Seven quantum particles joined as a network of 7 bonds: bounds from springs

Seven distinguishable particles of mass 1, except that number 1 has mass 2, move in the two-dimensional continuum at zero total momentum. They are bonded along 14, 15, 23, 24, 25, 37, 67, and H = Σpᵢ²/2mᵢ + Σ_bonds v(r), with ħ = 1. Bound the ground-state energy E for v = −1/r and v = r⁶.

Bounds are rounded outwards (lower ones down, upper ones up), and the constants in their formulas in the safe direction. Percentages come from the printed numbers.

If the kinetic energy is at least Σap², with each p conjugate to its bond, then E is at least the sum of the lowest levels e(a) of ap² + v. The naive split divides each particle's 1/2m equally among its bonds. Any springs kr²/2 on the bonds give a split that wastes nothing: if their ground state has ⟨r²⟩ = D on a bond, then a = kD²/2 and p = Σₗ⟨rₗ·r⟩pₗ/⟨r²⟩ (optimized Hall–Post). In the tables D, a and e are rounded down in turn, and sums count each bond of a row. For k = 1 the normal modes' z = ω² solve (z − 2)²(z⁴ − 9z³ + 25z² − 22z + 4) = 0, and are 0.243, 1.18, 2, 2, 3.14, 4.44, so Σω = ΣD ≈ 8.29.
bonds | naive a | D | a
14, 15 | 1/8 + 1/4 = 3/8 | 1.03774 | 0.53845
23 | 1/6 + 1/4 = 5/12 | 1.24282 | 0.77230
24, 25 | 1/6 + 1/4 = 5/12 | 1.16047 | 0.67334
37 | 1/4 + 1/4 = 1/2 | 1.28940 | 0.83127
67 | 1/2 + 1/4 = 3/4 | 1.35759 | 0.92152

For v = −1/r, scaling gives e(a) = −1/a. The best springs obey k ∝ 1/D^(3/2), solved by iteration (0.07 s) and rounded.
bond | naive e | e at k = 1 | tuned k | D | a | e
14 (×2) | −2.6667 | −1.8572 | 1 | 1.0724 | 0.5750 | −1.7392
23 | −2.4000 | −1.2949 | 0.44 | 1.8522 | 0.7547 | −1.3251
24 (×2) | −2.4000 | −1.4852 | 0.7 | 1.3573 | 0.6447 | −1.5512
37 | −2.0000 | −1.2030 | 0.34 | 2.2031 | 0.8251 | −1.2120
67 | −1.3334 | −1.0852 | 0.25 | 2.6907 | 0.9049 | −1.1051
Summing over bonds gives E ≥ −15.8668 (naive), −10.2679 (k = 1) and −10.2230 (tuned k). Parabolas α + 0.662 kr²/2 that touch v lie above it, so envelope theory gives Σα + Σω ≤ −7.6664 + 6.2819 × √0.662, and E ≤ −2.5552. A Gaussian with variances sD has ⟨H⟩ ≤ 1.5705/s − 7.1013/√s, so E ≤ −8.0274 at s = 0.196. Write it as exp(−ρ²/4s). Any function of this hyperradius ρ sees at most −0.52350∇² − 23.023/ρ in 12 dimensions, the operator that reproduces those terms, so E ≤ −8.3680.
Thus −10.2230 ≤ E ≤ −8.3680. Relative to the best upper bound, the three splits fall short by 90%, 23% and 22%, and the envelope misses by 69%. Tuning the springs closes 2% of the gap left at k = 1.

For v = r⁶, scaling gives e(a) ≥ 2.60938 a^(3/4). The best springs obey k ∝ D², solved by iteration (0.06 s) and rounded.
bond | naive e | e at k = 1 | tuned k | D | a | e
14 (×2) | 1.250 | 1.6401 | 0.75 | 1.18192 | 0.52385 | 1.6067
23 | 1.353 | 2.1496 | 0.92 | 1.29824 | 0.77529 | 2.1559
24 (×2) | 1.353 | 1.9396 | 0.86 | 1.26367 | 0.68665 | 1.9682
37 | 1.551 | 2.2716 | 0.95 | 1.32312 | 0.83155 | 2.2722
67 | 2.102 | 2.4542 | 1 | 1.35941 | 0.92399 | 2.4591
Summing over bonds gives E ≥ 10.212 (naive), 14.0348 (k = 1) and 14.0370 (tuned k). Parabolas α + 3.33 kr²/2 that touch v lie below it, so envelope theory gives Σα + Σω ≥ −4.716 + 7.757 × √3.33, and E ≥ 9.439. A Gaussian with variances sD has ⟨H⟩ ≤ 1.9393/s + 689.03 s³, so E ≤ 14.775 at s = 0.175. Functions of its hyperradius see at most −0.64644∇² + 0.25634 ρ⁶ in 12 dimensions, so E ≤ 14.526.
Thus 14.0370 ≤ E ≤ 14.526. Relative to the best upper bound, the three splits fall short by 30%, 3.4% and 3.4%, and the envelope misses by 35%. Tuning the springs closes under 1% of the gap left at k = 1.